A one-dimensional mixture of three Bose gases and two Fermi gases with contact repulsion

Spinless particles fill an infinite line, with ħ = 1, total density 1 and pair potentials λc δ(x − x′). We bound the ground-state energy per particle, E, at λ = 0.02, 0.1, 0.5 and 2.

Species | Density | Mass | c with A | c with B | c with C | c with D | c with E
A (boson) | 0.2 | 1 | 4 | 2 | 0 | 0 | 4
B (boson) | 0.5 | 1 | 2 | 5 | 3 | 0 | 2
C (boson) | 0.1 | 2 | 0 | 3 | 4 | 1 | 3
D (fermion) | 0.1 | 1.25 | 0 | 0 | 1 | – | 1
E (fermion) | 0.1 | 4 | 4 | 2 | 3 | 1 | –

Bounds on E and e(γ) are rounded outwards (lower ones down, upper ones up). Gaps come from the printed numbers.

A Lieb–Liniger gas of density n, inverse mass μ and coupling g has the energy density μn³e(γ)/2, with γ = g/(μn). Here e rises from γ at weak coupling to π²/3, and is enclosed from its integral equation, at the unrounded γ. The lowest state of any symmetry is bosonic, so this is a lower bound for any set of species that share μ and g. Split H into such pieces, where the μ's of those that hold a species add to at most its 1/mass, and the g's of those that hold a pair to at most its λc. The pieces' energies add to a lower bound. Like fermions never meet, so their coupling counts as ∞.

λ | Piece | n | μ | g | γ | e(γ) ≥ | Energy
0.02 | ABE | 0.8 | 0.076 | 0.015 | 0.247 | 0.19862 | 0.003864
0.02 | BCE | 0.7 | 0.11 | 0.025 | 0.325 | 0.25294 | 0.004772
0.02 | CDE | 0.3 | 0.023 | 0.02 | 2.90 | 1.3250 | 0.000411
0.02 | AB | 0.7 | 0.45 | 0.025 | 0.0794 | 0.070284 | 0.005424
0.02 | AE | 0.3 | 0.041 | 0.027 | 2.20 | 1.1161 | 0.000618
0.02 | BC | 0.6 | 0.364 | 0.0347 | 0.159 | 0.13363 | 0.005253
0.02 | A | 0.2 | 0.433 | 0.013 | 0.150 | 0.12688 | 0.000220
0.02 | C | 0.1 | 0.003 | 0.0003 | 1.00 | 0.63914 | 0.000001
0.02 | D | 0.1 | 0.777 | ∞ | ∞ | 3.2898 | 0.001278
So E ≥ 0.02184. Unused coupling: AE 0.038, BB 0.0003, BC 0.0003, CE 0.015.
0.1 | ABE | 0.8 | 0.055 | 0.037 | 0.841 | 0.5586 | 0.00787
0.1 | BCE | 0.7 | 0.185 | 0.163 | 1.26 | 0.7596 | 0.02410
0.1 | CDE | 0.3 | 0.0097 | 0.046 | 15.8 | 2.601 | 0.00034
0.1 | AB | 0.7 | 0.48 | 0.163 | 0.485 | 0.3568 | 0.02937
0.1 | BC | 0.6 | 0.276 | 0.137 | 0.827 | 0.5515 | 0.01644
0.1 | CD | 0.2 | 0.0293 | 0.0539 | 9.20 | 2.250 | 0.00026
0.1 | A | 0.2 | 0.465 | 0.2 | 2.15 | 1.101 | 0.00205
0.1 | D | 0.1 | 0.761 | ∞ | ∞ | 3.289 | 0.00125
0.1 | E | 0.1 | 0.0003 | ∞ | ∞ | 3.289 | 5×10⁻⁷
So E ≥ 0.0816. Unused coupling: AE 0.363, CC 0.0001, CD 0.0001, CE 0.091, DE 0.054.
0.5 | ABE | 0.8 | 0.065 | 0.18 | 3.46 | 1.466 | 0.0244
0.5 | BCE | 0.7 | 0.185 | 0.73 | 5.64 | 1.867 | 0.0592
0.5 | AB | 0.7 | 0.45 | 0.818 | 2.60 | 1.240 | 0.0957
0.5 | BC | 0.6 | 0.296 | 0.765 | 4.31 | 1.645 | 0.0526
0.5 | CD | 0.2 | 0.0188 | 0.5 | 133 | 3.193 | 0.0002
0.5 | A | 0.2 | 0.485 | 1.002 | 10.3 | 2.333 | 0.0045
0.5 | B | 0.5 | 0.004 | 0.007 | 3.50 | 1.475 | 0.0004
0.5 | C | 0.1 | 0.0002 | 0.005 | 250 | 3.237 | 3×10⁻⁷
0.5 | D | 0.1 | 0.7812 | ∞ | ∞ | 3.289 | 0.0013
So E ≥ 0.238. Unused coupling: AB 0.002, AE 1.82, BC 0.005, BE 0.09, CE 0.77, DE 0.5.
2 | ABE | 0.8 | 0.25 | 2.1 | 10.5 | 2.344 | 0.1500
2 | AB | 0.7 | 0.3 | 1.9 | 9.05 | 2.238 | 0.1151
2 | BC | 0.6 | 0.448 | 6 | 22.3 | 2.775 | 0.1343
2 | CD | 0.2 | 0.052 | 2 | 192 | 3.222 | 0.0007
2 | A | 0.2 | 0.45 | 4 | 44.4 | 3.013 | 0.0054
2 | D | 0.1 | 0.748 | ∞ | ∞ | 3.289 | 0.0012
So E ≥ 0.406. Unused coupling: AE 5.9, BE 1.9, CE 6, DE 2.

From above, a group of species shares one Lieb–Liniger wavefunction, with μ averaged over its particles and g over its pairs. Groups that overlap are independent, and add the mean field λc n n′ for each two of their species. Separate domains divide the line; n is then the density inside one, and its energy is weighted by its share.

λ | Group | Domain (share) | n | μ | g | γ | e(γ) ≤ | Energy
0.02 | A | 1 (1) | 0.2 | 1 | 0.08 | 0.400 | 0.302917 | 0.0012117
0.02 | BC | 1 (1) | 0.6 | 11/12 | 53/600 | 0.161 | 0.134961 | 0.0133611
0.02 | D | 1 (1) | 0.1 | 0.8 | ∞ | ∞ | 3.28987 | 0.0013159
0.02 | E | 1 (1) | 0.1 | 0.25 | ∞ | ∞ | 3.28987 | 0.0004112
Mean field adds 0.0086000, so E ≤ 0.02490.
0.1 | A | 1 (0.26) | 10/13 | 1 | 0.4 | 0.520 | 0.3783 | 0.02238
0.1 | C | 1 (0.26) | 5/13 | 0.5 | 0.4 | 2.08 | 1.078 | 0.00399
0.1 | B | 2 (0.74) | 25/37 | 1 | 0.5 | 0.740 | 0.5048 | 0.05762
0.1 | D | 2 (0.74) | 5/37 | 0.8 | ∞ | ∞ | 3.290 | 0.00240
0.1 | E | 2 (0.74) | 5/37 | 0.25 | ∞ | ∞ | 3.290 | 0.00075
Mean field adds 0.01486, so E ≤ 0.1020.
0.5 | A | 1 (0.26) | 10/13 | 1 | 2 | 2.60 | 1.242 | 0.0735
0.5 | C | 1 (0.26) | 5/13 | 0.5 | 2 | 10.4 | 2.339 | 0.0087
0.5 | B | 2 (0.74) | 25/37 | 1 | 2.5 | 3.70 | 1.521 | 0.1736
0.5 | D | 2 (0.74) | 5/37 | 0.8 | ∞ | ∞ | 3.290 | 0.0024
0.5 | E | 2 (0.74) | 5/37 | 0.25 | ∞ | ∞ | 3.290 | 0.0008
Mean field adds 0.0743, so E ≤ 0.334.
2 | A | 1 (0.26) | 10/13 | 1 | 8 | 10.4 | 2.339 | 0.1384
2 | C | 1 (0.26) | 5/13 | 0.5 | 8 | 41.6 | 2.996 | 0.0111
2 | B | 2 (0.65) | 10/13 | 1 | 10 | 13.0 | 2.486 | 0.3678
2 | D | 2 (0.65) | 2/13 | 0.8 | ∞ | ∞ | 3.290 | 0.0031
2 | E | 3 (0.09) | 10/9 | 0.25 | ∞ | ∞ | 3.290 | 0.0508
So E ≤ 0.572.

Method | λ = 0.02 | λ = 0.1 | λ = 0.5 | λ = 2
E ≥, pieces of one species (0.05 s per λ) | 0.01345 | 0.0464 | 0.122 | 0.184
E ≥, pieces of up to two species (0.1 s) | 0.02019 | 0.0753 | 0.219 | 0.369
E ≥, pieces of up to three species (0.2 s) | 0.02184 | 0.0816 | 0.238 | 0.406
E ≥, pieces of up to four species (0.2 s) | 0.02184 | 0.0816 | 0.238 | 0.406
E ≥, pieces of up to five species (0.2 s) | 0.02184 | 0.0816 | 0.238 | 0.406
E ≤, all independent | 0.02506 | 0.1045 | 0.413 | 1.345
E ≤, one group | 1.40642 | 1.4065 | 1.407 | 1.407
E ≤, all apart | 0.07781 | 0.2223 | 0.587 | 1.007
E ≤, best grouping | 0.02490 | 0.1020 | 0.334 | 0.572
best gap/upper bound | 12% | 20% | 29% | 29%